How many s, p, d, f and g electrons does Au³²⁺ have?

Au³²⁺ (silver-like gold) has 47 electrons and a fixed nucleus, with H = Σᵢ(−½∇ᵢ² − 79/rᵢ) + W (continuum, nonrelativistic, atomic units), where W sums 1/rᵢⱼ over 1081 pairs. Let n count the electrons with orbital angular momentum l. Bound ⟨n⟩ in an exact ground state, of energy E.

Bounds are rounded outwards (lower ones down, upper ones up). The gap and percentages come from the printed numbers.

The Hartree–Fock determinant [Kr] 4d¹⁰ 4f ²F° gives E ≤ −17339. So for any number t, a lower bound L on H + tn gives, in the ground state, t⟨n⟩ ≥ L − E ≥ L + 17339. Smearing the 47 electrons to Gaussians of width s lowers their repulsion, and their difference from a screening charge (charges q shaped like exp(−r²/a²)) has a positive Coulomb energy. Dropping that square gives Onsager's inequality W ≥ Σᵢu(rᵢ) − D, with u(r) = maxₛ[Σq erf(r/√(a² + s²))/r − 1/(√(2π)s)] and D = ΣΣqq′/√(π(a² + a′²)). That leaves independent electrons, whose lowest levels we add up. At t = 0, (q, a) = (1.6, 0.018), (5.6, 0.051), (16.2, 0.13), (23.5, 0.35) gives D ≤ 4571.19 (the unrounded sum of self-energies near 56.7, 245, 805, 629 and cross terms near 187, 223, 121, 733, 420, 1151). At a few radii, with one term for each Gaussian and the smeared electron's self-energy last, adding the terms as rounded:

r | best s | u(r) | screened charge 79 − ru
0.01 | 0.013 | 76 + 119 + 140 + 76 − 31 = 380 | 75.2
0.02 | 0.015 | 62 + 113 + 139 + 76 − 27 = 363 | 71.7
0.05 | 0.024 | 31.4 + 88.5 + 132.0 + 75.1 − 16.6 = 310.4 | 63.5
0.1 | 0.038 | 16.0 + 54.5 + 114.0 + 73.3 − 10.5 = 247.3 | 54.3
0.2 | 0.066 | 8.0 + 28.0 + 76.8 + 67.3 − 6.0 = 174.1 | 44.2
0.5 | 0.16 | 3.20 + 11.20 + 32.38 + 43.89 − 2.49 = 88.18 | 34.9
1 | 0.40 | 1.60 + 5.60 + 16.19 + 23.32 − 1.00 = 45.71 | 33.3

Lower bounds on the filled levels of −½∇² − 79/r + u are 1s² −2756.87, 2s² −503.51, 2p⁶ −487.40, 3s² −154.61, 3p⁶ −146.85, 3d¹⁰ −132.07, 4s² −64.48, 4p⁶ −61.00, 4d¹⁰ −54.58, 4f −46.35, so E ≥ −13043.29 − 4571.19 ≥ −17615. That gap, 276 or 1.6% of the upper bound's size, gets divided by t, so t can't be small, while a large t distorts the atom.

The term tn shifts every level of one l by t, so t > 0 bounds the count from below and t < 0 from above. Each time the screening is refitted and the levels are refilled. An l that the determinant leaves empty is only lowered. The table has the best t tried from a round series, and, if that gives information, a smaller and a larger one.

l | t | L | count
s | 150 | −16761 | ≥ 3.8
s | 300 | −16161 | ≥ 3.9
s | 700 | −15030 | ≥ 3.2
s | −20 | −17783 | ≤ 22.2
s | −50 | −18130 | ≤ 15.9
s | −100 | −19213 | ≤ 18.8
p | 50 | −16926 | ≥ 8.2
p | 100 | −16327 | ≥ 10.1
p | 200 | −15711 | ≥ 8.1
p | −20 | −17982 | ≤ 32.2
p | −50 | −18747 | ≤ 28.2
p | −100 | −20288 | ≤ 29.5
d | 50 | −17031 | ≥ 6.1
d | 100 | −16568 | ≥ 7.7
d | 200 | −16496 | ≥ 4.2
d | −20 | −18019 | ≤ 34.0
d | −50 | −18783 | ≤ 28.9
d | −100 | −20233 | ≤ 29.0
f | 30000 | −17603 | ≥ −0.1 (no information)
f | −20 | −17766 | ≤ 21.4
f | −50 | −18256 | ≤ 18.4
f | −100 | −19206 | ≤ 18.7
g | −15 | −17615 | ≤ 18.4
g | −30 | −17622 | ≤ 9.5
g | −70 | −18239 | ≤ 12.9

With the s levels raised by 300, (q, a) = (1.7, 0.019), (5.7, 0.053), (14.6, 0.13), (24.8, 0.34) gives D ≤ 4482.96 and, per electron, the lower bounds 1s² −2463.30, 2p⁶ −491.73, 2s² −207.47, 3p⁶ −148.58, 3d¹⁰ −134.16, 4p⁶ −61.43, 4d¹⁰ −55.04, 4f⁵ −46.75, so H + tn ≥ −11677.73 − 4482.96 ≥ −16161. Compared with t = 0, the filling has 4 more in 4f, with 2 fewer in 3s and 2 fewer in 4s. Hence the s count is ≥ (−16161 + 17339)/300 ≥ 3.9.

With the p levels lowered by 50, (q, a) = (2.3, 0.021), (7.7, 0.064), (20.3, 0.17), (16, 0.62) gives D ≤ 4037.15 and, per electron, the lower bounds 1s² −2772.08, 2p⁶ −552.79, 2s² −518.77, 3p⁶ −210.02, 3s² −167.58, 3d¹⁰ −145.79, 4p⁶ −120.01, 5p⁶ −87.45, 4s² −73.41, 6p⁵ −73.25, so H + tn ≥ −14709.45 − 4037.15 ≥ −18747. Compared with t = 0, the filling has 6 more in 5p and 5 more in 6p, with 10 fewer in 4d and 1 fewer in 4f. Hence the p count is ≤ (−18747 + 17339)/(−50) ≤ 28.2.

With the f levels lowered by 50, (q, a) = (2, 0.02), (7.2, 0.061), (23.9, 0.18), (13.5, 0.48) gives D ≤ 4409.17 and, per electron, the lower bounds 1s² −2766.81, 2s² −509.61, 2p⁶ −494.25, 3s² −157.12, 3p⁶ −149.55, 3d¹⁰ −135.15, 4f¹⁴ −98.31, 5f⁵ −77.76, so H + tn ≥ −13846.52 − 4409.17 ≥ −18256. Compared with t = 0, the filling has 13 more in 4f and 5 more in 5f, with 2 fewer in 4s, 6 fewer in 4p and 10 fewer in 4d. Hence the f count is ≤ (−18256 + 17339)/(−50) ≤ 18.4.

Taking the best rows, and that each count lies between 0 and 47:

l | determinant | certified
s | 2 + 2 + 2 + 2 | 3.9 to 15.9
p | 6 + 6 + 6 | 10.1 to 28.2
d | 10 + 10 | 7.7 to 28.9
f | 1 | 0.0 to 18.4
g | 0 | 0.0 to 9.5

The lower bounds account for 21.7 of the 47 electrons, or 46%. The table shows a positive mean count for s, p and d, and leaves that open for f and g.